Confining the equilibrium size of ¹A₁ in two electrons on four charges 2/3 (triangle with a long tail)

Two electrons move in the continuum around fixed point charges: X(1), X(2) and X(3) form an equilateral triangle of side R, and X(4) is a distance 2R beyond X(3), on the line from the triangle's centre. In atomic units Ĥ = h₁ + h₂ + 1/r₁₂ + C/R, with h = −∇²/2 − (2/3)/r_X(1) − (2/3)/r_X(2) − (2/3)/r_X(3) − (2/3)/r_X(4). Here C/R is the centres' exact repulsion, so C is 3·(4/9)/1 + (4/9)/2 + 2·(4/9)/2.909 ≈ 1.861. The point group is C2v, with X(1) at (0, 0.50, −0.93)R, X(2) at (0, −0.50, −0.93)R, X(3) at (0, 0, −0.07)R and X(4) at (0, 0, 1.93)R. E(R) is the lowest level in ¹A₁ (totally symmetric). Where is its minimum, with the shape held fixed?

Bounds are rounded outwards (lower ones down, upper ones up), C is rounded down in the bound for small R, and each chord's constant term comes from its rounded slope. Gaps and percentages come from the printed numbers, and the gaps are rounded up.

At each size, h is replaced by certified lower bounds on its levels, and 1/r₁₂ by the smaller (Q r₁₂ Q)⁻¹ on a set Q of orbital pairs. That is Bazley's lower bound on E, and it also gives a ρ below the next level. A normalized ψ of K correlated Gaussians gives the upper bound λ, with residual r = (Ĥ − λ)ψ. For a shift c that makes Ĥ + c positive, (Ĥ − E)(Ĥ − ρ)/(Ĥ + c) ≥ 0. This weighted form of Temple's inequality puts E within the gap μ(ρ + c)/(ρ − λ) of λ, for a certified μ ≥ ⟨r|(Ĥ + c)⁻¹|r⟩, rounded up far enough to cover the rounding of λ. An uncertified scan with a small basis locates the well and guides the choice of sizes. At R = 1.66, where ρ = −0.540 and c = 2.389:

K | λ | weighted gap
8 | −0.7741 | 0.0131·1.849/0.2341 ≤ 0.1035
16 | −0.7783 | 0.00388·1.849/0.2383 ≤ 0.0302
32 | −0.77962 | 0.000802·1.849/0.23962 ≤ 0.00619
64 | −0.779878 | 0.000112·1.849/0.239878 ≤ 0.000864
128 | −0.7799141 | 1.17×10⁻⁵·1.849/0.2399141 ≤ 0.0000902
256 | −0.7799177 | 1.41×10⁻⁶·1.849/0.2399177 ≤ 0.0000109

The well's lowest upper bound is U = −0.7799177, at R = 1.66. Other sizes, each with its own c, can do with fewer Gaussians where they lie well above that:

R | Bazley | ρ | K | λ | weighted gap | best lower bound L | seconds
0.6 | −0.1465 | 0.635 | 8 | −0.105 | 0.0203·4.034/0.740 ≤ 0.111 | −0.1465 | 6.4
1.15 | −0.7439 | −0.339 | 32 | −0.72101 | 0.000715·2.743/0.38201 ≤ 0.00514 | −0.72615 | 8.8
1.51 | −0.7949 | −0.505 | 128 | −0.7766152 | 1.13×10⁻⁵·1.953/0.2716152 ≤ 0.0000813 | −0.7766965 | 22
1.62 | −0.7971 | −0.532 | 256 | −0.7797084 | 1.43×10⁻⁶·1.87/0.2477084 ≤ 0.0000108 | −0.7797192 | 67
1.648 | −0.7978 | −0.538 | 256 | −0.77989954 | 1.26×10⁻⁶·1.863/0.24189954 ≤ 0.00000971 | −0.77990925 | 64
1.66 | −0.7975 | −0.540 | 256 | −0.7799177 | 1.41×10⁻⁶·1.849/0.2399177 ≤ 0.0000109 | −0.7799286 | 67
1.673 | −0.7974 | −0.542 | 256 | −0.7798967 | 1.38×10⁻⁶·1.836/0.2378967 ≤ 0.0000107 | −0.7799074 | 62
1.705 | −0.7977 | −0.549 | 256 | −0.7796736 | 1.39×10⁻⁶·1.83/0.2306736 ≤ 0.0000111 | −0.7796847 | 67
1.85 | −0.7920 | −0.569 | 128 | −0.7761100 | 1.20×10⁻⁵·1.716/0.2071100 ≤ 0.0000995 | −0.7762095 | 19
2.5 | −0.7469 | −0.597 | 64 | −0.73514 | 0.000112·1.469/0.13814 ≤ 0.00120 | −0.73634 | 9.7
5.5 | −0.5643 | −0.523 | 8 | −0.5563 | 0.00869·1.269/0.0333 ≤ 0.3312 | −0.5643 | 5.9
12 | −0.4776 | −0.469 | 8 | −0.4747 | 0.00301·1.446/0.0057 ≤ 0.7636 | −0.4776 | 12

Scaling lengths by R turns R²Ĥ into a kinetic energy plus R times a fixed potential, so R²E is concave and lies above its chords. Between sizes a and b, R²(E − U) is therefore at least its own chord less |U|(R − a)(b − R). Give each size with L > U the reach w = R√((L − U)/|U|), rounded down. By Cauchy–Schwarz, E stays above U between two sizes whose reaches add up to more than the step between them:

R | L − U | w | w + next w, against the step
0.6 | 0.6334177 | 0.54 | 0.841 > 0.55
1.15 | 0.0537677 | 0.301 | 0.398 > 0.36
1.51 | 0.0032212 | 0.097 | 0.1228 > 0.11
1.62 | 0.0001985 | 0.0258 | 0.03122 > 0.028
1.648 | 0.00000845 | 0.00542 | —
1.66 | −0.0000109 | no reach | —
1.673 | 0.0000103 | 0.00607 | 0.03547 > 0.032
1.705 | 0.0002330 | 0.0294 | 0.1564 > 0.145
1.85 | 0.0037082 | 0.127 | 0.717 > 0.65
2.5 | 0.0435777 | 0.59 | 3.48 > 3
5.5 | 0.2156177 | 2.89 | 10.36 > 6.5
12 | 0.3023177 | 7.47 | —

For small R, uniting the centres and dropping the electrons' repulsion (1s², charge 8/3) gives E ≥ −64/9 + 1.861/R, which is at least 2.19 up to R = 0.2. Its reach there is 0.39, and 0.93 > 0.4 joins it to R = 0.6. For large R, the lowest level of h is above −0.3622 at R = 12 and never falls on stretching (Lieb and Simon), so from there on E ≥ −0.7244 > U. Over all R, then, E is lowest between R = 1.648 and 1.673 (±0.75%). The chords there, rounded down to R²E ≥ 2.1409050 − 2.5843833R and 2.1584253 − 2.5949377R, keep E above −0.779932 and −0.779933, so that minimum is in [−0.779933, −0.7799177]. The minimum is between 0.3354732 and 0.335489 below separated centres with one 1s electron on a charge 2/3 and one 1s electron on another charge 2/3 (−2/9 − 2/9 = −4/9), a depth known to ±0.0024%. Other ways of breaking up, or of changing shape, may lie lower. Bazley's bounds alone first exceed U at R = 1.15 and 2.5, going outwards.